Density-matrix bounds for cyanogen chloride (ClCN) as the C–N bond stretches, (8e, 7o)

The model geometry is linear, with these bond lengths in Å: C–Cl 1.63; C–N 1.16. From there C–N is set to r = 1, 1.16, 1.4, 1.7, 2, 2.3 and 2.9 Å, the pieces moving rigidly. At each point H is the Coulomb Hamiltonian of 8 electrons in the 7 natural orbitals of a ¹A₁ CASSCF/cc-pVDZ solution, with 11 inner orbitals (7 a₁, 2 b₁, 2 b₂) kept full. This finite model is defined by its integrals in double precision, and its lower bounds say nothing about the continuum.

Orbitals at 1.16 Å (C2v labels; main atomic weights):
1 (a₁): mainly s (σ); N 2s 78%, C 2p 10%
2 (a₁): σ(C–N); N 2p 65%, C 2s 18%
3 (b₁), 4 (b₂): π(C–N); N 2p 53%, C 2p 46%
5 (b₁), 6 (b₂): π*(C–N); C 2p 49%, N 2p 46%
7 (a₁): σ*(C–N); C 2s 42%, N 2p 26%

E(r) is H's lowest singlet eigenvalue, in millihartree (mEh) from −551.786 hartree. The correlation energy will mean its depth below the restricted Hartree–Fock solution of H that is reached from Φ, the closed-shell determinant of these orbitals with most weight in that state. How do the lower bounds hold up along this path, and do MP2 or coupled cluster fall below them?

Energy bounds are rounded outwards (lower ones down, upper ones up), and MP2, CCSD and CCSD(T) energies towards E. The bounds' gaps, and the percentages that follow, come from the printed numbers.

⟨H⟩ is linear in the one- and two-electron density matrices (the moments), so its minimum under conditions that every state obeys is a lower bound, here certified in interval arithmetic. The minimizing moments are called the optimum. With annihilators a, occupations n = a†a and their total N, ⟨B†B⟩ ≥ 0 for any linear combination B of monomials aa (D), a†a† (Q) or a†a (G). For aaa (T1) or a†aa (T2), the three-electron terms cancel in ⟨B†B + BB†⟩ ≥ 0. The moments are spin-invariant, and obey the sum rules ⟨X(N − 8)⟩ = ⟨XS_z⟩ = 0 for X = 1 or a†a.

Full CI gives the trial state Ψ (¹A₁), which is numerically exact, so the gaps below are the lower bounds' own slack.
r | natural occupations | weight of Φ | correlation energy | E ≤
1 Å | 2.00 1.99 1.96 1.96 0.04 0.04 0.01 | 0.95 | 102 | −36.769
1.16 Å | 1.99 1.98 1.94 1.94 0.06 0.06 0.02 | 0.93 | 130 | −130.417
1.4 Å | 1.99 1.96 1.89 1.89 0.11 0.11 0.05 | 0.87 | 181 | −66.64
1.7 Å | 1.99 1.90 1.77 1.77 0.24 0.24 0.10 | 0.75 | 244 | 62.74
2 Å | 1.99 1.77 1.54 1.54 0.46 0.46 0.24 | 0.53 | 261 | 150.00
2.3 Å | 2.00 1.53 1.27 1.27 0.73 0.73 0.48 | 0.28 | 281 | 191.17
2.9 Å | 2.00 1.19 1.06 1.06 0.94 0.94 0.81 | 0.10 | 362 | 208.918

Lower bounds, with each gap as a share of the correlation energy:
r | DQ | DQG | DQG+T1 | DQG+T1+T2
1 Å | −451 (406%) | −41.75 (4.9%) | −39.53 (2.7%) | −37.180 (0.40%)
1.16 Å | −713 (448%) | −137.62 (5.5%) | −134.88 (3.4%) | −131.254 (0.64%)
1.4 Å | −953 (490%) | −79.10 (6.9%) | −75.32 (4.8%) | −68.69 (1.1%)
1.7 Å | −1197 (516%) | 43.25 (8.0%) | 48.38 (5.9%) | 58.35 (1.8%)
2 Å | −1412 (598%) | 126.7 (8.9%) | 135.46 (5.6%) | 144.74 (2.0%)
2.3 Å | −1602 (638%) | 172.97 (6.5%) | 183.17 (2.8%) | 188.70 (0.88%)
2.9 Å | −1867 (573%) | 205.44 (0.96%) | 208.563 (0.098%) | 208.851 (0.019%)
mean seconds | 0.09 | 0.2 | 0.3 | 1.3

Next is the DQG optimum, uncertified. An eigenvalue is the least value of a condition's mean square over B with coefficients of norm 1 (– if above −10⁻⁵).
r | DQG gap | largest difference from Ψ's occupations | T1 eigenvalue | T2 eigenvalue | gap closed by T1
1 Å | 4.981 | 0.0037 | −0.0031 | −0.0041 | 45%
1.16 Å | 7.203 | 0.0073 | −0.0045 | −0.0058 | 38%
1.4 Å | 12.46 | 0.017 | −0.0079 | −0.011 | 30%
1.7 Å | 19.49 | 0.0069 | −0.018 | −0.026 | 26%
2 Å | 23.3 | 0.022 | −0.054 | −0.061 | 38%
2.3 Å | 18.20 | 0.10 | −0.095 | −0.11 | 56%
2.9 Å | 3.478 | 0.070 | −0.072 | −0.12 | 90%

At 1.16 Å, Ψ has the leading weights |2222000⟩ 0.930, |2211110⟩ 0.018, |2202200⟩ 0.014 (digits are occupations of that point's natural orbitals, in order). The DQG optimum violates T2, for example on orbitals 1 [mainly s (σ)] and 7 [σ*(C–N)]. For B = a†₁↓a₇↓a₁↑ (braces are anticommutators), {B†, B} = n₁↑(1−n₁↓)n₇↓ + (1−n₁↑)n₁↓(1−n₇↓) = n₁↓ − n₁↑n₁↓ + n₁↑n₇↓ − n₁↓n₇↓ has the mean 0.0007 in Ψ, but −0.0005 in that optimum. Alone, this inequality gives E ≥ −137.54, closing 1.1% of the gap.

That optimum also violates T1, for example on orbitals 2 [σ(C–N)], 5, 6 [π*(C–N)] and 7 [σ*(C–N)]. Take B₁ = a₆↓a₆↑a₂↑, B₂ = a₅↓a₅↑a₂↑ and B₃ = a₇↓a₇↑a₂↑.
rounded mean of | Ψ | DQG
{B₁†, B₁} = n₂↑n₆↑n₆↓ + (1−n₂↑)(1−n₆↑)(1−n₆↓) = 1 − n₂↑ − n₆↑ − n₆↓ + n₂↑n₆↑ + n₂↑n₆↓ + n₆↑n₆↓ | 0.0228 | 0.0243
{B₂†, B₂} = n₂↑n₅↑n₅↓ + (1−n₂↑)(1−n₅↑)(1−n₅↓) | 0.0228 | 0.0243
{B₃†, B₃} = n₂↑n₇↑n₇↓ + (1−n₂↑)(1−n₇↑)(1−n₇↓) | 0.0018 | 0.0009
{B₁†, B₂} = [n₂↑ + (1−n₂↑)]a†₆↑a†₆↓a₅↓a₅↑ = a†₆↑a†₆↓a₅↓a₅↑ | 0.0047 | 0.0010
{B₁†, B₃} = [n₂↑ + (1−n₂↑)]a†₆↑a†₆↓a₇↓a₇↑ = a†₆↑a†₆↓a₇↓a₇↑ | 0.0033 | 0.0051
{B₂†, B₃} = [n₂↑ + (1−n₂↑)]a†₅↑a†₅↓a₇↓a₇↑ = a†₅↑a†₅↓a₇↓a₇↑ | 0.0033 | 0.0051
For B = B₁ + B₂ − 4B₃, the last column gives ⟨B†B + BB†⟩ = 0.0243 + 0.0243 + 16×0.0009 + 2×0.0010 − 8×0.0051 − 8×0.0051 = −0.0166, against 0.0310 in Ψ. Alone, this 3×3 block gives E ≥ −137.57, closing 0.7% of the gap.

At 2 Å, where the DQG gap is largest in mEh, Ψ has the leading weights |2222000⟩ 0.527, |2202200⟩ 0.089, |2220020⟩ 0.089. The DQG optimum violates T1, for example on orbitals 2 [σ(C–N)], 3 [π(C–N)], 5, 6 [π*(C–N)] and 7 [σ*(C–N)]. Take B₁ = a₇↑a₆↑a₃↓ and B₂ = a₆↑a₅↑a₂↓.
rounded mean of | Ψ | DQG
{B₁†, B₁} = n₃↓n₆↑n₇↑ + (1−n₃↓)(1−n₆↑)(1−n₇↑) = 1 − n₃↓ − n₆↑ − n₇↑ + n₃↓n₆↑ + n₃↓n₇↑ + n₆↑n₇↑ | 0.145 | 0.178
{B₂†, B₂} = n₂↓n₅↑n₆↑ + (1−n₂↓)(1−n₅↑)(1−n₆↑) | 0.072 | 0.007
{B₁†, B₂} = −[n₆↑ + (1−n₆↑)]a†₃↓a†₇↑a₅↑a₂↓ = −a†₃↓a†₇↑a₅↑a₂↓ | 0.080 | 0.066
In the last column the cross term's size exceeds the Cauchy–Schwarz limit √(0.178×0.007) = 0.035. For B = B₁ − 2B₂, ⟨B†B + BB†⟩ = 0.178 + 4×0.007 − 4×0.066 = −0.058, against 0.113 in Ψ. Alone, this 2×2 block gives E ≥ 126.9, closing 0.9% of the gap.

That optimum also violates T2, for example on orbitals 2 [σ(C–N)] and 3, 4 [π(C–N)]. Take B₁ = a†₃↓a₄↑a₂↑ and B₂ = a†₂↓a₄↑a₃↑.
rounded mean of | Ψ | DQG
{B₁†, B₁} = n₂↑(1−n₃↓)n₄↑ + (1−n₂↑)n₃↓(1−n₄↑) = n₃↓ − n₂↑n₃↓ + n₂↑n₄↑ − n₃↓n₄↑ | 0.102 | 0.121
{B₂†, B₂} = (1−n₂↓)n₃↑n₄↑ + n₂↓(1−n₃↑)(1−n₄↑) | 0.044 | −0.004
{B₁†, B₂} = −[n₄↑ + (1−n₄↑)]a†₂↑a†₂↓a₃↓a₃↑ = −a†₂↑a†₂↓a₃↓a₃↑ | −0.018 | −0.043
The last column's −0.004 for B₂ is already impossible, and the cross term makes it worse. For B = B₁ + 2B₂, ⟨B†B + BB†⟩ = 0.121 − 4×0.004 − 4×0.043 = −0.067, against 0.206 in Ψ. Alone, this 2×2 block gives E ≥ 126.9, closing 0.9% of the gap.

At 2.9 Å, Ψ has the leading weights |2211110⟩ 0.107, |2222000⟩ 0.101, |2112101⟩ 0.085. The DQG optimum violates T1, for example on orbitals 2 [σ(C–N)], 3, 4 [π(C–N)], 5, 6 [π*(C–N)] and 7 [σ*(C–N)]. Take B₁ = a₆↓a₃↑a₂↑, B₂ = a₇↓a₆↑a₅↑ and B₃ = a₇↓a₄↑a₃↑, with {B₁†, B₂} = 0.
rounded mean of | Ψ | DQG
{B₁†, B₁} = n₂↑n₃↑n₆↓ + (1−n₂↑)(1−n₃↑)(1−n₆↓) = 1 − n₂↑ − n₃↑ − n₆↓ + n₂↑n₃↑ + n₂↑n₆↓ + n₃↑n₆↓ | 0.274 | 0.322
{B₂†, B₂} = n₅↑n₆↑n₇↓ + (1−n₅↑)(1−n₆↑)(1−n₇↓) | 0.292 | 0.261
{B₃†, B₃} = n₃↑n₄↑n₇↓ + (1−n₃↑)(1−n₄↑)(1−n₇↓) | 0.260 | 0.122
{B₁†, B₃} = −[n₃↑ + (1−n₃↑)]a†₂↑a†₆↓a₇↓a₄↑ = −a†₂↑a†₆↓a₇↓a₄↑ | −0.214 | −0.184
{B₂†, B₃} = [n₇↓ + (1−n₇↓)]a†₅↑a†₆↑a₄↑a₃↑ = a†₅↑a†₆↑a₄↑a₃↑ | −0.111 | −0.150
For B = B₁ + B₂ + 2B₃, the last column gives ⟨B†B + BB†⟩ = 0.322 + 0.261 + 4×0.122 − 4×0.184 − 4×0.150 = −0.265, against 0.306 in Ψ. Alone, this 3×3 block, the better of two tried, gives E ≥ 205.52, closing 2.3% of the gap.

MP2, CCSD (iterated from the CISD amplitudes) and CCSD(T) are floating-point values for the same H, on the restricted Hartree–Fock solution that Φ relaxes to. A value below a lower bound is marked with the first rung that shows it. A – means that the method was not run, the reference being too poor, or did not converge. Unmarked values lie above E.
r | HOMO–LUMO gap (hartree) | MP2 | CCSD | CCSD(T)
1 Å | 1.04 | −29.1 | −35.82 | −36.14
1.16 Å | 0.84 | −126.0 | −128.43 | −128.94
1.4 Å | 0.62 | −75.5 < DQG+T1 | −61.6 | −62.6
1.7 Å | 0.45 | 49.5 < DQG+T1+T2 | 75.5 | 68.5
2 Å | 0.34 | 274.8 | 176.0 | 117.7 < DQG
2.3 Å | 0.27 | 342.4 | 242.0 | 224.8
2.9 Å | 0.20 | 334.2 | – | –
MP2 is below this H's exact energy at 1.4 Å and 1.7 Å, at 1.7 Å by at least 58.35 − 49.5 = 8.85 mEh (3.6% of the correlation energy). CCSD(T) is below this H's exact energy at 2 Å, by at least 144.74 − 117.7 = 27.04 mEh (10% of the correlation energy).

One point's lower bound and another's upper bound enclose E(2.9 Å) − E(1.16 Å), which the trial energies put at 339.335.
conditions | at least | at most | width over that
DQG | 205.44 − (−130.417) = 335.857 | 208.918 − (−137.62) = 346.538 | 3.1%
DQG+T1 | 208.563 − (−130.417) = 338.98 | 208.918 − (−134.88) = 343.798 | 1.4%
DQG+T1+T2 | 208.851 − (−130.417) = 339.268 | 208.918 − (−131.254) = 340.172 | 0.27%
DQG proves that 1.16 Å is the lowest of these points in this orbital space, whereas DQ cannot rule out 1 Å, 1.4 Å, 1.7 Å, 2 Å, 2.3 Å or 2.9 Å.